The equation of state of the Hubbard model on the two-leg ladder

Spin-½ electrons move on an infinite one-dimensional lattice with sites A and B in each cell. Each cell's bonds, with the far end's cell offset in brackets, are of two types:
  α (legs): A–A(1), B–B(1), with t = 1
  β (rungs): A–B, with t = 0.7
Each site has three bonds.

  H = −Σ_bonds t T_ij + Σ_sites U d_i,

with T_ij = Σ_σ (c†_iσ c_jσ + h.c.), n_i = n_i↑ + n_i↓ and d_i = n_i↑ n_i↓. Here U = 6. Let e(n) be the ground-state energy per site at n electrons per site. What do bounds on it prove about the chemical potential, the charge gap at n = 1 and phase separation?

Bounds are rounded outwards (lower ones down, upper ones up), and the lines' intercepts down; a tiny safety margin can shift even round values. Percentages come from the printed numbers.

Lower bounds come from Anderson's argument. In a symmetry-averaged state equivalent terms have equal means, so one cell of H − μ Σ n_i has the same mean as any cluster operator h with the same total coefficient for each type of term. That mean is at least the lowest level of h over all particle numbers. All sites are equivalent. The coefficients are optimized on the sites A0 A1 B1 A2, and then on A0 B0 A1 B1 A2 B2 A3 B3, there with T_ij and S_i·S_j allowed on further pairs (S_i the spin at i), in 4 s a point. Sites are named by position, so B1 is site B of cell 1. Upper bounds are from matrix-product states of bond dimension up to 56. The gap between the two is given relative to the energy that the upper bound gains over uncorrelated sites, filled at random so as to minimize just the on-site terms.

At n = 1, with sites numbered from 1 as listed, the coefficients on four sites, at μ = 3, round to
  h = −2(T_12 + T_24)/2 − 0.7 T_23 + 1.75(d_1 + d_4)/2 + 10.35 d_2 − 0.1 d_3 − 0.87(n_1 + n_4)/2 − 5.18 n_2 + 0.05 n_3.
With 0, 1, 2, … electrons the lowest levels are about 0.00, −5.65, −7.01, −7.313, −7.314, −7.313, −7.01, −5.64, 0.00. The proved minimum gives e ≥ [−7.3138 + 3 × 2]/2 ≥ −0.657.

The table's other lower bounds, including all those on 8 sites, come from separate certificates that are not shown. Unless stated otherwise, what follows uses the better lower bound in each row. Each certificate holds at every density, as a line of slope μ below e(n).
n | lower bound, 4 sites | lower bound, 8 sites | upper bound | uncorrelated sites | gap | the better bound's line
1/6 | −0.451 | −0.437 | −0.417 | 0 | 4.8% | −0.045 − 2.357n
1/4 | −0.676 | −0.631 | −0.581 | 0 | 8.6% | −0.069 − 2.251n
1/2 | −1.132 | −0.890 | −0.822 | 0 | 8.3% | −0.609 − 0.563n
3/4 | −1.049 | −0.897 | −0.778 | 0 | 15% | −1.566 + 0.892n
1 | −0.657 | −0.526 | −0.466 | 0 | 13% | −3.701 + 3.175n
7/6 | 0.046 | 0.200 | 0.302 | 1.000 | 15% | −5.33 + 4.74n
5/4 | 0.451 | 0.603 | 0.722 | 1.500 | 15% | −5.684 + 5.029n
Exactly, e(0) = 0 and e(2) = 6.

Since e is convex, its slopes on either side of n lie between those of any chords to a lower and a higher density. The best chords give:
  n = 1/6: μ ≥ (−0.437 − 0)/(1/6) ≥ −2.63 and μ ≤ (−0.581 + 0.437)/(1/12) ≤ −1.72
  n = 1/4: μ ≥ (−0.631 − 0)/0.25 ≥ −2.53 and μ ≤ (−0.822 + 0.631)/0.25 ≤ −0.76
  n = 1/2: μ ≥ (−0.890 + 0.581)/0.25 ≥ −1.24 and μ ≤ (−0.778 + 0.890)/0.25 ≤ 0.45
  n = 3/4: μ ≥ (−0.897 + 0.822)/0.25 ≥ −0.30 and μ ≤ (−0.466 + 0.897)/0.25 ≤ 1.73
  n = 1: μ ≥ (−0.526 + 0.778)/0.25 ≥ 1.00 and μ ≤ (0.302 + 0.526)/(1/6) ≤ 4.97
  n = 7/6: μ ≥ (0.200 + 0.466)/(1/6) ≥ 3.99 and μ ≤ (0.722 − 0.200)/(1/12) ≤ 6.27
  n = 5/4: μ ≥ (0.603 + 0.466)/0.25 ≥ 4.27 and μ ≤ (6 − 0.603)/0.75 ≤ 7.20
The charge gap at n = 1, the jump of the slope, is at most 4.97 − 1.00 = 3.97. Chords cannot show that it is positive.

If two densities coexist, e is linear between them. That rules out these pairs, and any that enclose them:
  1/6 and 1/2: mixed with weights 3/4 and 1/4, they have energy at least −0.551, but e(1/4) ≤ −0.581;
  1/4 and 3/4: mixed with weights 1/2 and 1/2, they have energy at least −0.764, but e(1/2) ≤ −0.822;
  1/2 and 1: mixed with weights 1/2 and 1/2, they have energy at least −0.708, but e(3/4) ≤ −0.778;
  3/4 and 7/6: mixed with weights 2/5 and 3/5, they have energy at least −0.239, but e(1) ≤ −0.466;
  7/6 and 2: mixed with weights 9/10 and 1/10, they have energy at least 0.780, but e(5/4) ≤ 0.722.

At a given μ the density minimizes e − μn. A line a + sn and a trial value Φ of e − μn then require a + (s − μ)n ≤ Φ.
  At μ = −1 the state with n = 1/4 reaches −0.331, so n ≥ (−0.331 + 0.045)/(−2.357 + 1) ≥ 0.21 and n ≤ (−0.331 + 0.609)/(−0.563 + 1) ≤ 0.64.
  At μ = 0.5 the state with n = 3/4 reaches −1.153, so n ≥ (−1.153 + 0.609)/(−0.563 − 0.5) ≥ 0.51 and n ≤ (−1.153 + 3.701)/(3.175 − 0.5) ≤ 0.96.
  At μ = 2 the state with n = 1 reaches −2.466, so n ≥ (−2.466 + 1.566)/(0.892 − 2) ≥ 0.81 and n ≤ (−2.466 + 5.330)/(4.74 − 2) ≤ 1.05.
  At μ = 3.5 the state with n = 1 reaches −3.966, so n ≥ (−3.966 + 1.566)/(0.892 − 3.5) ≥ 0.92 and n ≤ (−3.966 + 5.330)/(4.74 − 3.5) ≤ 1.10.